Bound states of a waveguide link with two leads

· · · · · A · ·
· ← B · · C · ↑
· · D E F G H I
J K L · M N O ·
· · · · · P · ·

A to P are unit squares. Each arrow continues its row or column to infinity. With hard walls, bound the eigenvalues λₙ of −∇² below the continuum.

Bounds are rounded outwards (lower ones down, upper ones up). Gaps and binding energies come from the printed numbers.

The leads are 1 wide, so the continuum's edge is π² = 9.869604. Hersch's method gives each shared border its own number p, and adds p∫ψ² over that border to the energy on one side and −p∫ψ² on the other, which changes nothing in total. Each piece then separates into intervals with these Robin coefficients at their ends (∞ at walls), and λ₁ is at least the lowest piece's level. The table gives each interval's two coefficients and its ground state, with rounded constants and coordinates measured within the piece, and adds up the exact levels, each rounded down.

piece | x ends: ground state | y ends: ground state | level ≥
A | (∞, ∞): sin(πx) | (−2.7, ∞): sinh(2.67(1−y)) | 9.86 − 7.16 = 2.70
B | (2.68, ∞): sin(2.41(1−x)) | (−1.8, ∞): sinh(1.68(1−y)) | 5.80 − 2.82 = 2.98
C | (∞, ∞): sin(πx) | (−2.6, 2.7): sinh(2.60(1−y) + 2.0) | 9.86 − 6.76 = 3.10
D | (∞, −1): x | (1.8, 1.8): cos(1.65y − 0.83) | 2.73
E | (1, −2.6): cosh(2.61x + 0.40) | (∞, ∞): sin(πy) | −6.83 + 9.86 = 3.03
F | (2.6, −0.7): sin(0.221x + 0.085) | (0.1, ∞): sin(1.63(1−y)) | 0.04 + 2.66 = 2.70
G | (0.7, 0.8): cos(1.15x − 0.55) | (0, 2.6): cos(1.15y) | 1.32 + 1.33 = 2.65
H | (−0.8, 1.8): sinh(0.576(1−x) + 0.33) | (0.3, ∞): sin(1.74(1−y)) | −0.34 + 3.03 = 2.69
I | (−1.8, ∞): sinh(1.68(1−x)) | (∞, 2.68): sin(2.41y) | −2.82 + 5.80 = 2.98
J | (∞, −2.7): sinh(2.67x) | (∞, ∞): sin(πy) | −7.16 + 9.86 = 2.70
K | (2.7, −2.6): sinh(2.60x + 2.0) | (∞, ∞): sin(πy) | −6.76 + 9.86 = 3.10
L | (2.6, ∞): sin(2.40(1−x)) | (∞, −1.8): sinh(1.68y) | 5.74 − 2.82 = 2.92
M | (∞, −0.8): sin(0.759x) | (∞, −0.1): sin(1.50y) | 0.57 + 2.26 = 2.83
N | (0.8, 0.7): cos(1.15x − 0.61) | (2.7, 0): cos(1.16(1−y)) | 1.32 + 1.35 = 2.67
O | (−0.7, ∞): sin(0.921(1−x)) | (∞, −0.3): sin(1.35y) | 0.84 + 1.82 = 2.66
P | (∞, ∞): sin(πx) | (∞, −2.7): sinh(2.67y) | 9.86 − 7.16 = 2.70

The leads at B and I, with p = −2.68, have π² − 2.68² ≥ 2.68. So λ₁ ≥ 2.65.

Cutting off a lead 1.5 widths down with a Robin wall of coefficient κ leaves a tail that costs at least its threshold minus κ². So λₙ is at least the smaller of that and the cut region's n-th level, which finite elements bound by Lehmann–Goerisch. The same functions, with tails that decay at the rate κ, give upper bounds. Binding is the edge minus the upper bound.

n | κ | lower | upper | binding/edge | gap/binding
1 | 2.631 | 2.94163 | 2.94165 | 70.2% | 0.00029%
2 | 1.93 | 6.14118 | 6.14128 | 37.8% | 0.0027%
3 | 1.563 | 7.42499 | 7.42521 | 24.8% | 0.0090%
4 | 1.362 | 8.01286 | 8.01319 | 18.8% | 0.018%
5 | 0.8881 | 9.08036 | 9.08049 | 8.00% | 0.016%
6 | 0.4498 | 9.66700 | 9.66716 | 2.05% | 0.079%

Neumann cuts at the arrows' tails leave level 7 at or above 10.28, so exactly six levels lie below the edge. The maps give the trial probabilities in percent (uncertified), with the sign of ψ, or ± where both signs matter.

n = 1, with under 1% in the leads:
 ·  ·  ·  ·  · <1  ·  ·
 ·  · <1  ·  ·  1  ·  ·
 ·  · <1 <1 10 31 10 <1
<1 <1 <1  ·  8 30  9  ·
 ·  ·  ·  ·  ·  1  ·  ·

n = 2, with under 1% in the leads:
  ·   ·   ·   ·   ·  <1   ·   ·
  ·   ·  <1   ·   ·  <1   ·   ·
  ·   ·  <1  −2 −23  ±8 +25  +3
 <1  <1  <1   · −16  ±7 +16   ·
  ·   ·   ·   ·   ·  <1   ·   ·

n = 3, with 3% in the leads:
  ·   ·   ·   ·   ·  <1   ·   ·
  ·   · +15   ·   ·  <1   ·   ·
  ·   · +51 +11  <1  <1  +1  <1
 <1  +3 +15   ·  <1  −1  <1   ·
  ·   ·   ·   ·   ·  <1   ·   ·

n = 4, with 1% in the leads:
  ·   ·   ·   ·   ·  <1   ·   ·
  ·   ·  <1   ·   ·  −7   ·   ·
  ·   ·  +1  −1  −7 −24  −7  −2
 <1  <1  <1   ·  +3 +35  +5   ·
  ·   ·   ·   ·   ·  +7   ·   ·

n = 5, with 17% in the leads:
  ·   ·   ·   ·   ·  −1   ·   ·
  ·   ·  <1   ·   ·  −5   ·   ·
  ·   ·  <1  +2  +8 −13 +13 +31
 <1  <1  <1   ·  +7  ±2  +1   ·
  ·   ·   ·   ·   ·  <1   ·   ·

n = 6, with 34% in the leads:
  ·   ·   ·   ·   ·  <1   ·   ·
  ·   · +23   ·   ·  <1   ·   ·
  ·   ·  ±5  <1  <1  <1  <1  <1
 −2 −14 −22   ·  <1  <1  <1   ·
  ·   ·   ·   ·   ·  <1   ·   ·